Exactly solvable pieces for the SU(4) Heisenberg model on the honeycomb lattice with third-neighbour bonds, J = (1, 2/3)

SU(4) spins, each with four colours, sit on the infinite honeycomb lattice with third-neighbour bonds. Its 2D cell has two sites (A1, A2), and A2(−1,0) is A2 shifted by (−1,0) cells. Each cell's six bonds form two symmetry classes:
class 1, J₁ = 1: A1–A2, A1–A2(−1,0), A1–A2(0,−1) (first neighbours, making a connected net)
class 2, J₂ = 2/3: A1–A2(1,−1), A1–A2(−1,1), A1–A2(−1,−1) (third neighbours, making separate nets)
H = Σ J Pᵢⱼ counts each bond once, and Pᵢⱼ swaps two sites' colours. Bound the ground-state energy per site, e.

Decimal bounds are rounded outwards (lower ones down, upper ones up). Gaps and percentages come from the printed numbers.

Let pₖ be the mean of ⟨P⟩ over class k. The classes have 3/2 and 3/2 bonds per site, so e = (3/2)p₁ + p₂. An operator inequality on a small piece, averaged over its symmetry copies, constrains p₁ and p₂ in any state. Minimizing e under such constraints gives a lower bound. A piece's sites are numbered as listed. The sum C of all swaps within a set equals Σ (column − row) over the boxes of its Young diagram, which has at most four rows, and subsets' diagrams combine by the Littlewood–Richardson rule. Diagrams are given by row lengths, in the order of the C terms.

Single bonds allow −1 ≤ p₁, p₂ ≤ 1, so e ≥ −5/2, with the optimum p = (−1, −1).

Stars.
(a) On the four-arm star {A1, A2, A2(−1,0), A2(0,−1), A2(1,−1)}, P₁₂+P₁₃+P₁₄+P₁₅ = C(1…5) − C(2…5) has minimum −3, at [2,1³] [2,1,1] (C = −5, −2), and next −2, for example at [2,2,1] [2,2] (C = −2, 0). Its bonds 1–2, 1–3, 1–4 (class 1) and 1–5 (class 2) give 3p₁ + p₂ ≥ −3, which the last optimum's −4 violates.
(b) On the six-arm star {A1, A2, A2(−1,0), A2(0,−1), A2(1,−1), A2(−1,1), A2(−1,−1)}, P₁₂+P₁₃+P₁₄+P₁₅+P₁₆+P₁₇ = C(1…7) − C(2…7) has minimum −3, at [2³,1] [2³] (C = −6, −3), [3,2,1,1] [3,2,1] (C = −3, 0) and [4,1³] [4,1,1] (C = 0, 3), and next −2. Its bonds 1–2, 1–3, 1–4 (class 1) and 1–5, 1–6, 1–7 (class 2) give 3p₁ + 3p₂ ≥ −3, which the last optimum's −6 violates.
By (a) and (b), e = (1/4)(3p₁ + p₂) + (1/4)(3p₁ + 3p₂) ≥ −3/4 − 3/4 = −3/2, now at p = (−1, 0).

Complete multipartite pieces.
(c) On the complete bipartite graph of 3 + 3 sites {A1, A1(1,0), A1(1,−1), A2, A2(0,−1), A2(1,−1)}, P₁₄+P₁₅+P₁₆+P₂₄+P₂₅+P₂₆+P₃₄+P₃₅+P₃₆ = C(1…6) − C(4…6) − C(1…3) has minimum −5, at [2,2,1,1] [2,1] [2,1] (C = −5, 0, 0), and next −3, for example at [3,1³] [3] [1³] (C = −3, 3, −3). Its bonds 1–4, 1–5, 2–4, 2–6, 3–5, 3–6 (class 1) and 1–6, 2–5, 3–4 (class 2) give 6p₁ + 3p₂ ≥ −5, which the last optimum's −6 violates.
By (b) and (c), e = (1/6)(3p₁ + 3p₂) + (1/6)(6p₁ + 3p₂) ≥ −1/2 − 5/6 = −4/3, now at p = (−2/3, −1/3).

Trial states give upper bounds.
A group of n sites, antisymmetrized in n colours, has P = −1 inside. Between groups of n and m sites with s colours in common, ⟨P⟩ = s/(nm).
Colour {A1, A2} with 1,2 and {A1(0,1), A2(0,1)} with 3,4, and repeat by (1,0) and (1,−2). Then p₁ = (2 × (−1) + 2 × 0 + 2 × 1/2)/6 = −1/6 and p₂ = 0, so e ≤ −1/4 = −0.25.
Colour {A1, A1(0,−1), A2(−1,0), A2(0,−1)} with 1,2,3,4, and repeat by (1,0) and (1,−2). Then p₁ = (3 × (−1) + 3 × 1/4)/6 = −3/8 and p₂ = (−1 + 5 × 1/4)/6 = 1/24, so e ≤ −25/48 < −0.5208.
Random colours have e = 5/8, and the second state gains 55/48 on that.

Each row keeps the pieces above it, except in the last column. Gaps run from the exact fractions above to the −25/48 of the second state, relative to that gain.
pieces added | inequalities kept for these pieces (the strongest for each left side) | e ≥ | gap | e ≥ from these and single bonds
single bonds | 4 | −2.5000 | 173% | −2.5000
stars | 7 | −1.5000 | 85% | −1.5000
complete multipartite pieces | 3 | −1.3334 | 71% | −1.5000
The last column also rests on:
  for complete multipartite pieces, e = (1/4)p₂ + (1/4)(6p₁ + 3p₂) ≥ −1/4 − 5/4 = −3/2
Of the inequalities kept in all rows together, seven aren't printed above, as no bound in the table needs them.

So −1.3334 ≤ e ≤ −0.5208. The second state leaves slack 2 in (b) and 23/8 in (c). Multiplied by 1/6 and 1/6, that is 41% and 59% of the gap of 13/16. With e ≤ −25/48, the inequalities above force p₁ ≤ 0.320; p₂ ≤ 0.980.

Varying J₂ alone needs no new inequality. The bound is then a broken line:
J₂ | optimal p | e ≥
0 to 1/2 | (−1, 1/3) | −3/2 + (1/2)J₂
1/2 to 1 | (−2/3, −1/3) | −1 − (1/2)J₂
1 to 2 | (0, −1) | −(3/2)J₂